How low can the lattice energy of rigid-ion ZnGeN₂ be, over all crystal structures?

Ions are modelled as classical hard spheres with central point charges: Zn²⁺ of radius 0.6 Å, Ge⁴⁺ of radius 0.5 Å and N³⁻ of radius 1.45 Å. Two ions that don't overlap have the energy Z_i Z_j/r, with r in Å, so the unit is e²/(4πε₀ Å), about 14.4 eV. The radii only define a model, which needn't reproduce a real compound. Bound E₀, the infimum of the Ewald energy per formula unit over all periodic arrangements with the composition ZnGeN₂, at any density and with any cell.

Bounds are rounded outwards (lower ones down, upper ones up). Gaps come from the printed bounds.

Onsager spreads each charge over its ion's surface. By Newton's theorem no pair energy changes, and the total with the self-energies Z²/(2R) is a nonnegative field energy. So E₀ ≥ −(4/0.6 + 16/0.5 + 18/1.45)/2 ≈ −(6.6667 + 32 + 12.4138)/2 ≥ −25.55. Shells of like sign may overlap, since that only lowers their repulsion. So the cations' shells can grow by δ if the anions' shrink by δ. The best δ solves 4/(0.6 + δ)² + 16/(0.5 + δ)² = 18/(1.45 − δ)², and δ = 0.49 gives E₀ ≥ −(4/1.09 + 16/0.99 + 18/0.96)/2 ≈ −(3.6697 + 16.1616 + 18.75)/2 ≥ −19.30.

The contact distances are Zn–Zn 1.2, Zn–Ge 1.1, Zn–N 2.05, Ge–Ge 1, Ge–N 1.95, N–N 2.9, and the radius ratios are 0.41 and 0.34. Each structure type (or its antitype) below has its free parameters tuned within a range and is shrunk until ions touch. Only the nearest shells are listed.
type | N around Zn | N around Ge | touching, to 0.5% | volume (Å³) | E, at most
γ-LiFeO₂ (c/a = 2) | 6 at 2.05, 8 at 3.55 | 6 at 2.05, 8 at 3.55 | Zn–N, N–N | 34.5 | −15.904
α-NaFeO₂ (c/a = 4.9) | 6 at 2.05, 8 at 3.55 | 6 at 2.05, 8 at 3.55 | Zn–N, N–N | 34.5 | −15.765
chalcopyrite (c/a = 2.1) | 4 at 2.05, 4 at 3.70 | 4 at 1.95, 4 at 3.76 | Zn–N, Ge–N | 49.2 | −15.456
The first is I4₁/amd (origin choice 1) with a = 4.101 and c/a = 2, Zn at (0, 0, 0), Ge at (0, 0, 1/2), N at (0, 0, 0.25).
The γ-LiFeO₂ type lies 3.396 above the better smearing bound. No shells overlap in it, so all of that is field energy.

More generally, replace each pair energy by a smooth h_ij(r) that is no larger beyond contact. If the matrix of Fourier transforms ĥ_ij(k) is positive semidefinite, the sum of h over all pairs and self-pairs is a sum of squares over k, so E₀ ≥ −[h_ZnZn(0) + h_GeGe(0) + 2h_NN(0)]/2. A semidefinite program takes h_ij as a Gaussian-smoothed pair energy plus a polynomial in r² times a Gaussian, and interval arithmetic verifies it. Its dual is the relaxed optimum, a set of neighbour shells (uncertified, and counted only above 0.02 neighbours) that no crystal need have. Gaps are relative to the best lattice energy found.
method | N touching Zn | N touching Ge | h_ZnZn(0), h_GeGe(0), h_NN(0) | lower bound | gap | seconds (per Gaussian width)
ionic radii | – | – | 6.667, 32.000, 6.207 | −25.55 | 61% | –
shifted radii | – | – | 3.670, 16.162, 9.375 | −19.30 | 21% | –
degree 3 | 4 | 7.61 | 2.909, 12.396, 9.533 | −17.19 | 8.1% | 1.4
degree 7 | 3.26 | 6.68 | 2.771, 11.924, 9.235 | −16.583 | 4.3% | 2.2
degree 15 | 3.19 | 6.59 | 2.784, 11.982, 9.144 | −16.527 | 3.9% | 3.8
degree 23 | 3.19 | 6.58 | 2.7835, 11.9792, 9.1442 | −16.526 | 3.9% | 7.1
So −16.526 ≤ E₀ ≤ −15.904.

nearest shells | relaxed optimum | γ-LiFeO₂ type
Zn around Zn | 8.48 at 3.14, 2.3 at 3.92 | 4 at 2.90, 4 at 4.10
Ge around Zn | 1.73 at 3.04, 7.62 at 5.17 | 8 at 2.90, 2 at 4.10
N around Zn | 3.19 at 2.05, 5.49 at 3.60 | 6 at 2.05, 8 at 3.55
Ge around Ge | 10.9 at 2.95, 3.25 at 3.68 | 4 at 2.90, 4 at 4.10
N around Ge | 6.58 at 1.95, 12.8 at 3.50 | 6 at 2.05, 8 at 3.55
N around N | 12.8 at 2.90, 8.52 at 4.35 | 12 at 2.90, 6 at 4.10
Without the hard cores between like charges, the bound falls to −17.21, and the optimum has N–N pairs at 2.50.